One electron on the bare nuclei of oxygen difluoride

The 3 nuclei of F₂O are fixed by this idealized Z-matrix, in bohr and degrees:
F1
O2 F1 2.7
F3 O2 2.7 F1 110
One nonrelativistic electron in ℝ³ has H = −½Δ − Σ Zᵢ/rᵢ in atomic units. We enclose the deepest levels of this ion, F₂O²⁵⁺.

Bounds are rounded outwards (lower ones down, upper ones up). Percentages come from the printed numbers.

Near a nucleus Z, the other 2 attract by Φ + U₁ + U₂ + …, where the multipole Uₗ has the angular mean square (Mₗrˡ)²/(2l+1), so M₁ is the field. Its 1s level should be near e = −Z²/2 − Φ. Distances are shown rounded, but all sums use them unrounded.
F1 and F3: Φ = 8/2.7 + 9/4.42 ≈ 4.998, so e ≈ −45.498. The fields at F1, 1.1 from O2 and 0.46 from F3, combine to M₁ = 1.50; M₂ = 0.468 and M₃ = 0.156.
O2: Φ = 2×9/2.7 ≈ 6.667, so e ≈ −38.667. The fields, 1.2 from F1 and 1.2 from F3, combine to M₁ = 1.42; M₂ = 0.531 and M₃ = 0.285.

Cutting space into disjoint balls and their exterior, with Neumann conditions, lowers every level. For a nucleus alone in a ball of radius d, the slopes of hydrogen's regular s and p solutions at Zd give floors, in units of Z²: F (d = 1.2) has its first two levels above −0.501×81 and −0.136×81; O (d = 0.7) has its first two levels above −0.503×64 and −0.181×64. In O2's ball the others attract by at most Σ Z/(distance − 0.7) ≈ 2×9/2, which rounds up to 9.1. The exterior's potential is harmonic, so it is lowest on some ball's surface. For each ball, here are that attraction, the floors under its first two levels, and the floor under the potential on its surface.
ball | others | first | second | surface
F1, F3 | 8.2 | −48.8 | −19.3 | −15.7
O2 | 9.1 | −41.3 | −20.7 | −20.6
So at most 3 levels lie under ρ = −20.7, set by O2's second level, and the ground energy is at least −48.8, against −338 for the united atom.

With that count, Temple's lower bound lies about σ²/(−20.7 − e) under the energy of a trial function with variance σ². A plain 1s has σ² ≈ M₁²/Z² + 9M₂²/2Z⁴ + 45M₃²/Z⁶. The factor 1 + Σ Uₗ(1/(lZ²) + r/((l+1)Z)), over l ≤ L, cancels those multipoles and gains about 9M₁²/4Z⁴ + 15M₂²/2Z⁶ + 525M₃²/8Z⁸.
F1 and F3: σ² ≈ 1.50²/81 + 0.468²/1458 + 0.156²/11810 ≈ 0.028, and with every remainder bounded it is at most 0.028, costing 0.028/24.8 = 0.0011. Polarizing gains 0.00077 + 3.1×10⁻⁶ + 3.7×10⁻⁸, and leaves σ² ≤ 0.00020, 7.5×10⁻⁶, 4.7×10⁻⁶ for L = 1, 2, 3.
O2: σ² ≈ 1.42²/64 + 0.531²/910 + 0.285²/5825 ≈ 0.032, and with every remainder bounded it is at most 0.032, costing 0.032/18.0 = 0.0018. Polarizing gains 0.0011 + 8.1×10⁻⁶ + 3.2×10⁻⁷, and leaves σ² ≤ 0.00034, 2.7×10⁻⁵, 9.8×10⁻⁶ for L = 1, 2, 3.

Lehmann's method treats the 3 functions together: if (H−λ)(H−ρ) is negative on the span of m of them, m levels lie between λ and ρ. Terms between sites are bounded by Cauchy–Schwarz. This and Ritz's upper bounds take 0.2 s of interval arithmetic. The table has each level's enclosure without polarization, its widths before rounding as L grows, and the best enclosure.
level | near | L=0 | widths at L=1, 2, 3 | best | width/Φ
1 | F1/F3 | [−45.4988, −45.4975] | 8×10⁻⁶, 3×10⁻⁷, 2×10⁻⁷ | [−45.4983610, −45.4983608] | 4×10⁻⁶%
2 | F1/F3 | [−45.4988, −45.4975] | 8×10⁻⁶, 3×10⁻⁷, 2×10⁻⁷ | [−45.4983610, −45.4983608] | 4×10⁻⁶%
3 | O2 | [−38.6685, −38.6666] | 2×10⁻⁵, 1×10⁻⁶, 5×10⁻⁷ | [−38.6677774, −38.6677768] | 9×10⁻⁶%

F1 and F3, 4.42 apart, have an element of H − e of at most 4×10⁻¹⁰ between their functions. Levels 1 and 2 aren't resolved, and differ by at most 2.0×10⁻⁷. To more digits O2's e is in [−38.6666667, −38.6666666], so level 3 lies between 0.00111 and 0.00112 below it. The balls' −48.8 was 7.3% too low.